Which orbitals give the best lower bound from a few operators: one C–C σ bond and one C–H σ bond of [1.1.1]propellane with its C5–H11 bond stretched to 2.30 Å

[1.1.1]propellane (C₅H₆, SMILES C1C23CC12C3, with its heavy atoms numbered from the left), with its C5–H11 bond stretched from 1.08 to 2.30 Å. Bond lengths in Å: C4–C5 1.51. We keep 4 electrons in 4 localized RHF/6-31G* orbitals, and freeze the other 32. Filled in the mean field: 1 = σ(C4–C5), 2 = σ(C5–H11). Empty: 3 = σ*(C5–H11), 4 = σ*(C4–C5).

Let a_p and b_p remove an up and a down electron from orbital p, and E_pq = a_p†a_q + b_p†b_q. Then H = Σ h_pq E_pq + ½ Σ (pq|rs) (E_pq E_rs − δ_qr E_ps) is defined by these rounded integrals, with h_pq = h_qp and (pq|rs) = (qp|rs) = (rs|pq). Any others are set to zero. That can drop small repulsion integrals, apart from their mean field, which we add to h. With that and the rounding, this H is only a model of the active space. Energies are in millihartree.
h11 = −1955, h22 = −1371, h33 = −1297, h44 = −1115, h12 = −36, h13 = −14, h14 = 97, h23 = −204, h24 = 44, h34 = 56
(11|11) = 663, (11|22) = 295, (11|33) = 354, (11|44) = 596, (22|22) = 430, (22|33) = 437, (22|44) = 299, (33|33) = 485, (33|44) = 363, (44|44) = 585
(12|12) = 12, (13|13) = 17, (14|14) = 145, (23|23) = 166, (24|24) = 12, (34|34) = 20
(11|12) = −2, (11|13) = −12, (11|14) = 5, (11|23) = 118, (11|24) = −32, (11|34) = −4, (22|12) = 16, (22|13) = 18, (22|14) = −55, (22|23) = −19, (22|24) = 3, (22|34) = −9, (33|12) = 15, (33|13) = 14, (33|14) = −80, (33|23) = 22, (33|24) = 2, (33|34) = −2, (44|13) = −10, (44|14) = −2, (44|23) = 123, (44|24) = −25, (44|34) = 2
(12|13) = 13, (12|14) = −17, (12|23) = 9, (12|24) = −7, (12|34) = −11, (13|14) = −10, (13|23) = 2, (13|24) = −9, (13|34) = −15, (14|23) = −42, (14|24) = −6, (14|34) = −7, (23|24) = −11, (23|34) = 9, (24|34) = 13

E₀ is the lowest energy of this finite-basis H for 4 electrons with total spin 0. ⟨H⟩ is linear in the moments γ_pq = ⟨E_pq⟩ and Γ(pq|rs) = ⟨E_pq E_rs⟩ − δ_qr γ_ps, the spin-free one- and two-electron reduced density matrices (RDMs). As H is real, we can take the state to be real, with γ_pq = γ_qp and Γ(pq|rs) = Γ(rs|pq) = Γ(qp|sr). Minimizing ⟨H⟩ over all values of the moments that meet a chosen set of necessary conditions is a semidefinite program, and gives a lower bound (the variational 2-RDM method, or bootstrap).

Our operators are the excitations E_pq, the triplet excitations M_pq = √6 b_p†a_q, the singlet pairs S_pq = b_q a_p + b_p a_q, the triplet pairs T_pq = √6 a_q a_p, the hole pairs S† and T†, and c_p = √2 a_p and c†. The square roots only clear fractions. Averaging a state over all directions of its spin leaves γ and Γ unchanged, so we always do so, for trial states too. Then γ and Γ determine the averages of our operators' products. Normal ordering gives
⟨E_pq†E_rs⟩ = δ_pr γ_qs + Γ(qp|rs)
⟨S_pq†S_rs⟩ = Γ(pr|qs) + Γ(ps|qr)
For holes, add 2δ_pq w_rs + 2δ_rs w_pq − δ_ps w_rq − δ_rq w_ps to each Γ(pq|rs), where w = δ − γ.

The N-representability conditions that we impose are:
- Sum rules, two for the number of electrons and one for the total spin: Σ γ_pp = 4, Σ_r Γ(pq|rr) = 3γ_pq and Σ_r Γ(pr|rq) = 0.
- Box bounds: 0 ≤ γ_pp ≤ 2, 0 ≤ Γ(pp|qq) ≤ 4, and any other γ is within ±1 and Γ within ±2.
- ⟨A†A⟩ ≥ 0 for each single operator A above.
- The square O†O has ⟨O†O⟩ ≥ 0 for every real combination O of the operators in a chosen basis, so that their moment matrix ⟨A†B⟩ is positive semidefinite. It has a block for each type of operator, and the constant 1 counts as type E. Complete blocks give the P (S, T), Q (S†, T†) and G (E, M) conditions.

This H is small enough to diagonalize, so we do that first. To make a trial state, we take the main kets of the exact lowest state, and optimize and round their amplitudes. This trial state, which we don't normalize, gives an upper bound. In its kets, pq creates the singlet pair a_p†b_q† + a_q†b_p†, and pp creates a_p†b_p†.
ψ = 100|11 22⟩ − 35|11 33⟩ − 9|22 44⟩ + 3|11 23⟩ + 3|11 34⟩ + 3|33 44⟩ − 2|12 34⟩ + |14 23⟩ − |14 33⟩ + |22 34⟩
Its energy is U ≈ −4477.450, and its correlation energy, counted from its first ket, is 74. The orbitals hold 1.98, 1.78, 0.22 and 0.02 electrons. By the gap we mean U minus the lower bound, and by a gain or loss a rise or fall of the lower bound. We also solve with complete blocks beforehand, and use that bound and E₀ to judge our progress and decide when to stop.

We start with these operators in the basis:
Complete blocks: M, S, T, T†
The bound is then −4516.1.

A complete block is the same condition in any orbitals, but a few operators are not, and nor are the box bounds. We add up to 9 operators in these orbitals, and then start again in atom-centred orbitals that span the same space. To set that budget, we made a first run in each set of orbitals, not shown here. Each could go past 9 operators while its gap was still large, but had to stop once it had 21 or more. They added 9 and 9 respectively. We took the smallest number, but at least 9. At each step we look for single operators or small groups that would rule out the current minimizer, and shortlist them, mainly by cheap estimates that use ψ. We try each candidate by solving again, and keep the one that raises the bound most per operator. Those that we show or work through are picked afterwards: the winner, and a sample that favours large gains and violations. Choices are made before rounding, and ties or very near ties are broken arbitrarily. Gains, losses and computed bounds follow from the rounded gaps, so a very small gain or loss shows as zero. Moments, matrix entries, weights and other diagnostics are each rounded from unrounded values, so they can disagree in the last digits, or show as zero when small. Numbers are computed in floating point unless they are called proved. Proved bounds are rounded outwards, and the windows between them come from the printed numbers, as do percentages. By the minimizer we mean the optimal moments, taken near their analytic centre if they aren't unique.

The dual solution is a certificate: it writes ⟨H⟩ as the bound plus nonnegative terms, such as weighted squares. A term's slack is its value in ψ, so the slacks add up to the gap and show where the bound, or ψ, falls short. In a tight certificate, an operator's square can therefore have a large weight only if the operator nearly annihilates ψ. A certificate's split into squares isn't unique, so squares that we quote in different places can come from different splits. If a square averages to −v at the minimizer, forcing it up to zero should raise the bound by about kv²/2, where k is its stiffness. A new operator often gains more than that, since it allows other squares too. One extra solve gives the stiffness of every square: 1/k = gᵀ(∇²Φ)⁻¹g, where g is the gradient of that average with respect to the independent moments, and Φ = −μ Σ log det is the interior-point solver's barrier, summed over the blocks and scalar inequalities, at the central path's point with μ = gap/200.

Step 1. The gap is 38.6. We try 14 candidates, and show 7.
Terms with most slack, taking at most one from each block: the square of M12 − 0.51 M13 + 0.16 M14 + 0.11 M43 + … with weight 86 has 8; the square of T34 + 0.25 T24 + 0.17 T12 + 0.13 T13 + … with weight 34 has 5.
add | lowest eigenvector of the enlarged matrix | eigenvalue −v | eigenvector's square in ψ | k | kv²/2 | gain
E14, E23, E32 | 0.7 E14 − 0.6 E23 − 0.4 E32 | −0.30 | 0.064 | 660 | 30 | 20.2
E14, E23, E41 | 0.7 E14 − 0.6 E23 + 0.3 E41 | −0.13 | 0.20 | 720 | 6.1 | 8.9
E14, E32 | E14 − 0.3 E32 | −0.12 | 0.14 | 760 | 5.5 | 6.6
E14, E32, E41 | 0.9 E14 − 0.3 E32 + 0.2 E41 | −0.18 | 0.13 | 710 | 12 | 16.1
S11†, S14†, S44† | 0.9 S11† + 0.5 S14† + 0.2 S44† | −0.025 | 0.023 | 770 | 0.2 | 0.5
S11†, S44† | S11† + 0.2 S44† | −0.015 | 0.030 | 1200 | 0.1 | 0.3
S22†, S33†, S34† | 0.9 S22† + 0.3 S33† − 0.06 S34† | −0.021 | 0.0010 | 890 | 0.2 | 0.4
We keep E14, E23 and E32. To see why E23 and E32 go together, note that E23|11 33⟩ = E32|11 22⟩. These kets have amplitudes −35 and 100 in ψ, so they cancel in E23 + 0.35 E32. Its square averages to 0.0087 in ψ, against 0.22 for E23 alone. The new certificate has E32 in the square of E23 − 0.99 E14 + 0.46 E32, with weight 53, and its cross terms with E32 supply −48 of the coefficient −84 of Γ(14|23) in ⟨H⟩.

Step 2. The gap is 18.41. We try 22 candidates, and show 7.
Terms with most slack: the square of M12 − 0.6 M13 + 0.35 M14 − 0.15 M43 + … with weight 76 has 4.9; the square of S44 + 0.63 S14 + 0.21 S34 + 0.16 S11 + … with weight 126 has 3.6.
(a) The minimizer has Γ(22|22) = 1.73 (1.77 in ψ). For A = S22† and B = S33†,
⟨A†A⟩ = 4 − 4γ22 + 2Γ(22|22) = 0.374
⟨A†B⟩ = 2Γ(23|23) = −1.199, ⟨B†B⟩ = 4 − 4γ33 + 2Γ(33|33) = 3.51
So O = A + 0.3B has ⟨O†O⟩ = −0.030, against 0.016 in ψ.
Adding S22† and S33† would give the enlarged matrix the lowest eigenvalue −0.032, whose eigenvector's square has stiffness 900, which suggests a gain of 0.46. They gain 0.73.
(b) The minimizer has Γ(14|23) = 0.22 (0.07 in ψ; coefficient −84 in ⟨H⟩, counting every term with this moment) and Γ(14|14) = −0.32 (−0.18 in ψ; coefficient 145 in ⟨H⟩). For A = E14, B = E23, C = E32 and D = E41,
⟨A†A⟩ = γ44 + Γ(14|41) = 0.058
⟨A†B⟩ = Γ(14|32) = −0.046, ⟨B†B⟩ = γ33 + Γ(23|32) = 0.23
⟨A†C⟩ = Γ(14|23) = 0.22, ⟨B†C⟩ = Γ(23|23) = −0.60, ⟨C†C⟩ = γ22 + Γ(23|32) = 1.78
⟨A†D⟩ = Γ(14|14) = −0.32, ⟨B†D⟩ = Γ(14|23) = 0.22, ⟨C†D⟩ = Γ(14|32) = −0.05, ⟨D†D⟩ = γ11 + Γ(14|41) = 1.94
So O = A − 0.8B − 0.4C + 0.2D has ⟨O†O⟩ = −0.11, against 0.034 in ψ.
Adding E41 would give eigenvalue −0.064 and stiffness 3700, so we expect 7.6. It gains 5.46.
Gains from other candidates: E11 → 0.27; E24 → 0.10; E33 → 0.74; S11† and S44† → 3.63; S13† and S14† → 0.10.
We keep E41, which moves an electron from σ(C4–C5) to σ*(C4–C5). Note that E14|22 44⟩ = E41|11 22⟩. These kets have amplitudes −9 and 100 in ψ, so they cancel in E14 + 0.09 E41. Its square averages to 0.0034 in ψ, against 0.019 for E14 alone. The new certificate has E41 in the square of E14 − 0.4 E23 − 0.2 E32 + 0.16 E41, with weight 108, and its cross terms with E41 supply 35 of the coefficient 145 of Γ(14|14) in ⟨H⟩.

Step 3. The gap is 12.95. We try 22 candidates, and show 9.
Slack in each block or other part of the certificate, leaving out any that rounds to zero: E 1.2, M 8.0, S 3.1, T 0.3, T† 0.4.
Terms with most slack: the square of M12 − 0.38 M13 − 0.16 M33 − 0.13 M44 + … with weight 89 has 4.2; the square of S44 + 0.71 S14 + 0.34 S34 + 0.23 S33 + … with weight 97 has 1.7; the square of E14 − 0.4 E23 − 0.2 E32 + 0.16 E41 with weight 108 has 1.2.
(a) The minimizer has Γ(11|11) = 1.91 (1.98 in ψ) and Γ(22|44) = 0.07 (0.03 in ψ). For A = E11, B = E22, C = E33 and D = E44,
⟨A†A⟩ = γ11 + Γ(11|11) = 3.86
⟨A†B⟩ = Γ(11|22) = 3.484, ⟨B†B⟩ = γ22 + Γ(22|22) = 3.49
⟨A†C⟩ = Γ(11|33) = 0.447, ⟨B†C⟩ = Γ(22|33) = 0.010, ⟨C†C⟩ = γ33 + Γ(33|33) = 0.46
⟨A†D⟩ = Γ(11|44) = 0.003, ⟨B†D⟩ = Γ(22|44) = 0.071, ⟨C†D⟩ = Γ(33|44) = 0.035, ⟨D†D⟩ = γ44 + Γ(44|44) = 0.09
So O = A − B − 0.9C + 0.8D has ⟨O†O⟩ = −0.13, against 0.012 in ψ.
Adding E11, E22, E33 and E44 would give eigenvalue −0.046 and stiffness 2500, so we expect 2.6. They gain 7.20.
(b) The minimizer has Γ(11|11) = 1.909 (1.98 in ψ), γ11 = 1.947, γ44 = 0.05, Γ(14|14) = −0.28 and Γ(44|44) = 0.04. For O = S11† + 0.1 S44†,
⟨O†O⟩ = [4 − 4γ11 + 2Γ(11|11)] + 0.01[4 − 4γ44 + 2Γ(44|44)] + 0.4Γ(14|14) = 0.030 + 0.039 − 0.112 = −0.043, against 0.0012 in ψ.
Adding S11† and S44† would give eigenvalue −0.051 and stiffness 1300, so we expect 1.7. They gain 2.79.
Gains from other candidates: E11, E22 and E44 → 1.81; E22 → 0.19; E33 → 1.03; E44 → 0.63; S11†, S22† and S33† → 1.51; S11†, S22†, S33† and S44† → 3.71; S22† and S33† → 1.08.
We keep E11, E22, E33 and E44. The sum E11 + E44 counts the electrons in σ(C4–C5) and σ*(C4–C5) together, and that number fluctuates much less than its parts: its variance is 0.0018 in ψ, against 0.035 for E11 alone. The new certificate has E11 in the square of E23 − 0.95 E22 + 0.91 E11 + 0.81 E44 + 0.34 E32 + …, with weight 68, and its cross terms with E11 supply 165 of the coefficient 236 of Γ(11|23) in ⟨H⟩.

Step 4. The gap is 5.75. We try 8 candidates, and show 7.
Slack by part: E 1.0, M 2.8, S 1.0, T 0.5, T† 0.5.
Terms with most slack: the square of M33 − 0.71 M13 + 0.61 M14 + 0.58 M44 + … with weight 29 has 1.5; the square of E23 − 0.82 E22 + 0.79 E11 − 0.71 E33 + … with weight 77 has 0.7.
The off-diagonal moments that lower the minimizer's energy most, relative to ψ, are Γ(13|22) = −0.07 (0.00 in ψ; coefficient 36 in ⟨H⟩), Γ(14|14) = −0.195 (−0.177 in ψ; coefficient 145 in ⟨H⟩) and Γ(11|24) = 0.04 (0.00 in ψ; coefficient −64 in ⟨H⟩).
add | eigenvector | −v | in ψ | k | kv²/2 | gain
E12 | 0.6 E14 − 0.5 E23 − 0.4 E12 + 0.3 E22 + … | −0.0045 | 0.0036 | 8900 | 0.09 | 0.22
E13 | 0.5 E22 − 0.5 E11 + 0.4 E33 + 0.4 E13 + … | −0.0040 | 0.0021 | 11000 | 0.09 | 0.22
E21 | 0.7 E14 − 0.5 E23 + 0.2 E22 − 0.09 E21 + … | −0.0018 | 0.0040 | 86000 | 0.14 | 0.28
E24 | 0.4 E22 − 0.4 E11 + 0.4 E33 + 0.3 E24 + … | −0.0020 | 0.0018 | 25000 | 0.05 | 0.19
E34 | 0.6 E14 − 0.4 E33 + 0.4 E11 − 0.2 E34 + … | −0.00052 | 0.0016 | 62000 | 0.01 | 0.04
E42 | 0.8 E23 − 0.3 E22 + 0.3 E32 − 0.04 E42 + … | −0.0029 | 0.0023 | 69000 | 0.29 | 0.48
E43 | 0.5 E22 − 0.5 E11 − 0.5 E44 − 0.1 E43 + … | −0.0032 | 0.0012 | 67000 | 0.34 | 0.55
We keep E43, which moves an electron from σ*(C5–H11) to σ*(C4–C5). The new certificate has E43 in the square of E23 − 0.85 E22 + 0.81 E11 + 0.76 E44 + 0.15 E43 + …, with weight 84, and its cross terms with E43 supply 19 of the coefficient 112 of γ34 in ⟨H⟩.

With 9 operators added, the bound is −4482.65 and the gap is 5.20.

The sum-of-squares certificate for the conditions that we chose, rounded to rational numbers and verified in exact arithmetic, proves E₀ ≥ −4482.65. These are some of its main squares:
weight | operator | slack
81 | E23 − 0.88 E22 + 0.85 E11 + 0.8 E44 + … | 0.4
42 | S33 + 0.4 S23 + 0.34 S22 + 0.15 S44 + … | 0.4
21 | M23 − 0.39 M24 − 0.36 M32 + 0.19 M22 + … | 0.1
Note that E22|11 22⟩ = E11|11 22⟩. So this ket of ψ is annihilated by E22 − E11. Its square averages to 0.47 in ψ, against 3.5 for E22 alone.

With the trial state, we have proved −4482.65 ≤ E₀ ≤ −4477.45, a window of 5.20, or 7.0% of ψ's correlation energy. Our earlier diagonalization gave E₀ ≈ −4477.99, so the lower bound is off by 4.66 and the upper by 0.54.

Now take atom-centred orbitals. In terms of the first set of orbitals χ, they are:
1 = sp(C4→C5) ≈ 0.72χ1 + 0.70χ4
2 = sp(C5→C4) ≈ 0.70χ1 − 0.72χ4
3 = sp(C5→H11) ≈ 0.67χ2 + 0.75χ3
4 = s(H11) ≈ 0.74χ2 − 0.67χ3
The integrals are rounded afresh, so E₀ may change a little:
h11 = −1450, h22 = −1621, h33 = −1531, h44 = −1136, h12 = −418, h13 = 26, h14 = −1, h23 = −89, h24 = 4, h34 = −55
(11|11) = 764, (11|22) = 466, (11|33) = 337, (11|44) = 179, (22|22) = 752, (22|33) = 562, (22|44) = 226, (33|33) = 624, (33|44) = 279, (44|44) = 612
(12|12) = 14, (13|13) = 4, (23|23) = 50, (34|34) = 8
(11|12) = 19, (11|13) = −26, (11|14) = −5, (11|23) = 2, (11|24) = 3, (11|34) = −10, (22|12) = 18, (22|13) = −4, (22|14) = −2, (22|23) = 14, (22|24) = 2, (22|34) = −26, (33|12) = −4, (33|13) = 10, (33|23) = 22, (33|34) = −17, (44|13) = 6, (44|14) = 3, (44|23) = 12, (44|24) = −2, (44|34) = −11
(12|13) = −3, (12|23) = 2, (23|24) = −4

As before, we first diagonalize H, solve with complete blocks, and make a trial state:
ψ = 100|12 34⟩ + 86|11 34⟩ + 77|22 34⟩ + 53|12 44⟩ + 48|22 44⟩ + 41|12 33⟩ + 40|11 44⟩ + 39|11 33⟩ + 30|22 33⟩ − 10|14 22⟩ + 8|11 24⟩ + 5|14 23⟩ + 4|13 44⟩ − 4|14 33⟩ + 2|11 23⟩ − 2|13 22⟩ + 2|23 44⟩
Its energy is U ≈ −4473.340, and its correlation energy, counted from the determinant of its most occupied natural orbitals, is 75. The orbitals hold 1.04, 0.97, 0.95 and 1.05 electrons, each rounded separately.

With the same starting basis, the bound is −4511.9.

Step 1. The gap is 38.6. We try 13 candidates, and show 7.
Off the diagonal, the energy is lowered most by Γ(11|12) = 0.477 (0.511 in ψ; coefficient 38 in ⟨H⟩), γ23 = 0.067 (0.060 in ψ; coefficient −178 in ⟨H⟩) and Γ(12|12) = 0.32 (0.41 in ψ; coefficient 14 in ⟨H⟩).
add | eigenvector | −v | in ψ | k | kv²/2 | gain
E11, E12, E33 | 0.8 E11 − 0.6 E33 − 0.3 E12 | −0.19 | 0.12 | 770 | 14 | 15.7
E11, E21, E33 | 0.8 E33 − 0.6 E11 − 0.2 E21 | −0.16 | 0.16 | 590 | 7.6 | 8.8
E11, E33 | 0.7 E33 − 0.7 E11 | −0.093 | 0.27 | 480 | 2.1 | 2.2
E12, E22, E44 | 0.7 E44 − 0.6 E22 − 0.3 E12 | −0.19 | 0.14 | 730 | 13 | 12.4
E21, E22, E44 | 0.8 E22 − 0.5 E44 − 0.3 E21 | −0.17 | 0.13 | 860 | 12 | 16.7
S11†, S12†, S33† | 0.8 S11† + 0.6 S12† + 0.07 S33† | −0.030 | 0.019 | 650 | 0.3 | 0.6
S34†, S44† | 0.9 S44† + 0.4 S34† | −0.035 | 0.0006 | 480 | 0.3 | 0.7
We keep E21, E22 and E44. The operator E21 − E22 takes an electron from the antibonding combination of sp(C4→C5) and sp(C5→C4), φ1 − φ2 (where φ_p is orbital p), which holds only 0.02 electrons. So its square averages to only 0.067 in ψ, against 1.6 for E21 alone. The new certificate has E21 in the square of E22 − 0.57 E21 − 0.43 E44, with weight 129, and its cross terms with E21 supply −146 of the coefficient −836 of γ12 in ⟨H⟩.

Step 2. The gap is 21.90. We try 23 candidates.
Terms with most slack: the square of E22 − 0.57 E21 − 0.43 E44 with weight 129 has 10; the square of M13 + 0.78 M24 + 0.7 M23 + 0.64 M14 + … with weight 30 has 5.
Off the diagonal, the energy is lowered most by γ23 = 0.095 (0.060 in ψ; coefficient −178 in ⟨H⟩), Γ(11|12) = 0.47 (0.51 in ψ; coefficient 38 in ⟨H⟩) and Γ(11|13) = 0.016 (−0.010 in ψ; coefficient −52 in ⟨H⟩).
As a check, we then solve for each operator not yet in block E, with these gains: the constant → 1.54; E11 → 1.25; E12 → 5.19; E13 → 0.51; E14 → 0.30; E23 → 0.74; E24 → 0.24; E31 → 0.08; E32 → 0.36; E33 → 1.71; E34 → 0.36; E41 → 0.19; E42 → 0.08; E43 → 2.10.
The best of these is also the best of our candidates. We keep E12, which moves an electron from sp(C5→C4) to sp(C4→C5). The new certificate has E12 in the square of E22 − 0.61 E44 − 0.52 E21 + 0.23 E12, with weight 101.

Step 3. The gap is 16.71. We try 22 candidates, and show 9.
Slack by part: E 6.3, M 8.1, S 1.9, T 0.2, T† 0.2.
(a) The minimizer has γ34 = 0.792 (0.775 in ψ; coefficient −110 in ⟨H⟩) and Γ(34|43) = 0.76 (0.80 in ψ; coefficient 8 in ⟨H⟩). For A = S33† and B = S34†,
⟨A†A⟩ = 4 − 4γ33 + 2Γ(33|33) = 0.496
⟨A†B⟩ = −2γ34 + 2Γ(33|34) = −0.893, ⟨B†B⟩ = 2 − γ33 − γ44 + Γ(33|44) + Γ(34|43) = 1.554
So O = A + 0.6B has ⟨O†O⟩ = −0.016, against 0.026 in ψ.
Adding S33† and S34† would give eigenvalue −0.014 and stiffness 420, so we expect 0.04. They gain 0.04.
(b) The minimizer has Γ(11|11) = 0.372 (0.45 in ψ), Γ(11|12) = 0.474 (0.51 in ψ; coefficient 38 in ⟨H⟩), γ11 = 1.035, γ12 = 0.944, γ22 = 0.95, Γ(11|22) = 0.61 and Γ(12|21) = 0.60. For O = S11† + 0.7 S12†,
⟨O†O⟩ = [4 − 4γ11 + 2Γ(11|11)] + 0.49[2 − γ11 − γ22 + Γ(11|22) + Γ(12|21)] + 1.4[2Γ(11|12) − 2γ12] = 0.604 + 0.600 − 1.316 = −0.112, against 0.014 in ψ.
Adding S11† and S12† would give eigenvalue −0.078 and stiffness 520, so we expect 1.6. They gain 3.38.
(c) The minimizer has Γ(22|44) = 1.09 (1.03 in ψ). For A = E44, B = E22, C = E12 and D = E34,
⟨A†A⟩ = γ44 + Γ(44|44) = 1.298
⟨A†B⟩ = Γ(22|44) = 1.092, ⟨B†B⟩ = γ22 + Γ(22|22) = 1.294
⟨A†C⟩ = Γ(12|44) = 1.009, ⟨B†C⟩ = Γ(12|22) = 0.448, ⟨C†C⟩ = γ22 + Γ(12|21) = 1.55
⟨A†D⟩ = Γ(34|44) = 0.432, ⟨B†D⟩ = Γ(22|34) = 0.798, ⟨C†D⟩ = Γ(12|43) = 0.71, ⟨D†D⟩ = γ44 + Γ(34|43) = 1.82
So O = A − 0.8B − 0.6C + 0.3D has ⟨O†O⟩ = −0.059, against 0.083 in ψ.
Adding E34 would give eigenvalue −0.041 and stiffness 4700, so we expect 4.0. It gains 4.76.
Gains from other candidates: the constant → 0.68; E11 and E33 → 7.48; E11, E33 and E34 → 9.34; E32 → 0.31; E43 → 1.80; S34† and S44† → 2.22.
We keep E34, which moves an electron from s(H11) to sp(C5→H11). The new certificate has E34 in the square of E22 − 0.76 E44 + 0.38 E12 − 0.18 E34 + …, with weight 99, and its cross terms with E34 supply −37 of the coefficient −52 of Γ(22|34) in ⟨H⟩.

Step 4. The gap is 11.95. We try 20 candidates, and show 7.
Slack by part: E 3.9, M 6.1, S 1.7, T 0.1, T† 0.2.
(a) The minimizer has Γ(11|33) = 1.035 (1.002 in ψ) and Γ(11|11) = 0.39 (0.45 in ψ). For A = E33, B = E11, C = E21 and D = E43,
⟨A†A⟩ = γ33 + Γ(33|33) = 1.076
⟨A†B⟩ = Γ(11|33) = 1.035, ⟨B†B⟩ = γ11 + Γ(11|11) = 1.422
⟨A†C⟩ = Γ(12|33) = 0.902, ⟨B†C⟩ = Γ(11|12) = 0.482, ⟨C†C⟩ = γ11 + Γ(12|21) = 1.63
⟨A†D⟩ = Γ(33|34) = 0.327, ⟨B†D⟩ = Γ(11|34) = 0.818, ⟨C†D⟩ = Γ(12|43) = 0.677, ⟨D†D⟩ = γ33 + Γ(34|43) = 1.71
So O = A − 0.8B − 0.5C + 0.4D has ⟨O†O⟩ = −0.038, against 0.081 in ψ.
Adding E11, E33 and E43 would give eigenvalue −0.040 and stiffness 1300, so we expect 1.0. They gain 7.21, and separately they gain 0.01, 0.09 and 2.03.
(b) The minimizer has Γ(11|11) = 0.388 (0.45 in ψ), Γ(11|12) = 0.482 (0.511 in ψ; coefficient 38 in ⟨H⟩), γ11 = 1.034, γ12 = 0.954, γ22 = 0.96, Γ(11|22) = 0.61 and Γ(12|21) = 0.59. For O = S11† + 0.7 S12†,
⟨O†O⟩ = [4 − 4γ11 + 2Γ(11|11)] + 0.49[2 − γ11 − γ22 + Γ(11|22) + Γ(12|21)] + 1.4[2Γ(11|12) − 2γ12] = 0.640 + 0.591 − 1.322 = −0.091, against 0.014 in ψ.
Adding S11† and S12† would give eigenvalue −0.059 and stiffness 590, so we expect 1.0. They gain 2.53.
Gains from other candidates: E11 and E33 → 4.58; E23 → 0.30; E43 → 2.03; S33† and S44† → 0.31; S34† and S44† → 1.70.
We keep E11, E33 and E43.

Step 5. The gap is 4.74. We try 8 candidates.
Slack by part: E 0.88, M 2.50, S 0.76, T 0.30, T† 0.30.
Terms with most slack: the square of M13 + 0.83 M23 − 0.39 M44 + 0.38 M21 + … with weight 12 has 1.0; the square of E44 − 0.6 E22 − 0.35 E11 − 0.27 E43 + … with weight 185 has 0.6.
Off the diagonal, the energy is lowered most by γ23 = 0.081 (0.060 in ψ; coefficient −178 in ⟨H⟩), Γ(23|23) = −0.04 (0.00 in ψ; coefficient 50 in ⟨H⟩), Γ(23|32) = −0.518 (−0.484 in ψ; coefficient 50 in ⟨H⟩) and Γ(22|34) = 0.763 (0.756 in ψ; coefficient −52 in ⟨H⟩).
As a check, we then solve for each operator not yet in block E, with these gains: the constant → 0.00; E13 → 0.28; E14 → 0.21; E23 → 0.34; E24 → 0.13; E31 → 0.24; E32 → 0.49; E41 → 0.41; E42 → 0.38.
The best of these is also the best of our candidates. We keep E32, which moves an electron from sp(C5→C4) to sp(C5→H11).

With 9 operators added, the bound is −4477.59 and the gap is 4.25.

The sum-of-squares certificate for the conditions that we chose, rounded to rational numbers and verified in exact arithmetic, proves E₀ ≥ −4477.59. These are some of its main squares:
weight | operator | slack
199 | E11 − 0.57 E12 + 0.54 E21 − 0.5 E44 + … | 0.29
145 | E44 − 0.91 E22 − 0.37 E12 + 0.33 E21 + … | 0.48
90 | M11 − 0.63 M12 + 0.59 M33 + 0.58 M21 + … | 0.42
The operator E11 − E12 takes an electron from the antibonding combination of sp(C4→C5) and sp(C5→C4), φ1 − φ2, which holds only 0.02 electrons. So its square averages to only 0.051 in ψ, against 1.5 for E11 alone.

With the trial state, we have proved −4477.59 ≤ E₀ ≤ −4473.34, a window of 4.25, or 5.7% of ψ's correlation energy. Our earlier diagonalization gave E₀ ≈ −4473.53, so the lower bound is off by 4.06 and the upper by 0.19.

Each set of orbitals has its own trial state, and complete blocks would leave them gaps of 1.829 and 1.536. So to compare them, we give how far each gap is above that:
operators added, at most | localized orbitals | atom-centred orbitals
0 | 36.8 | 37.1
2 | 36.8 | 37.1
4 | 11.12 | 15.17
5 | 11.12 | 10.41
7 | 11.12 | 10.41
9 | 3.37 | 2.71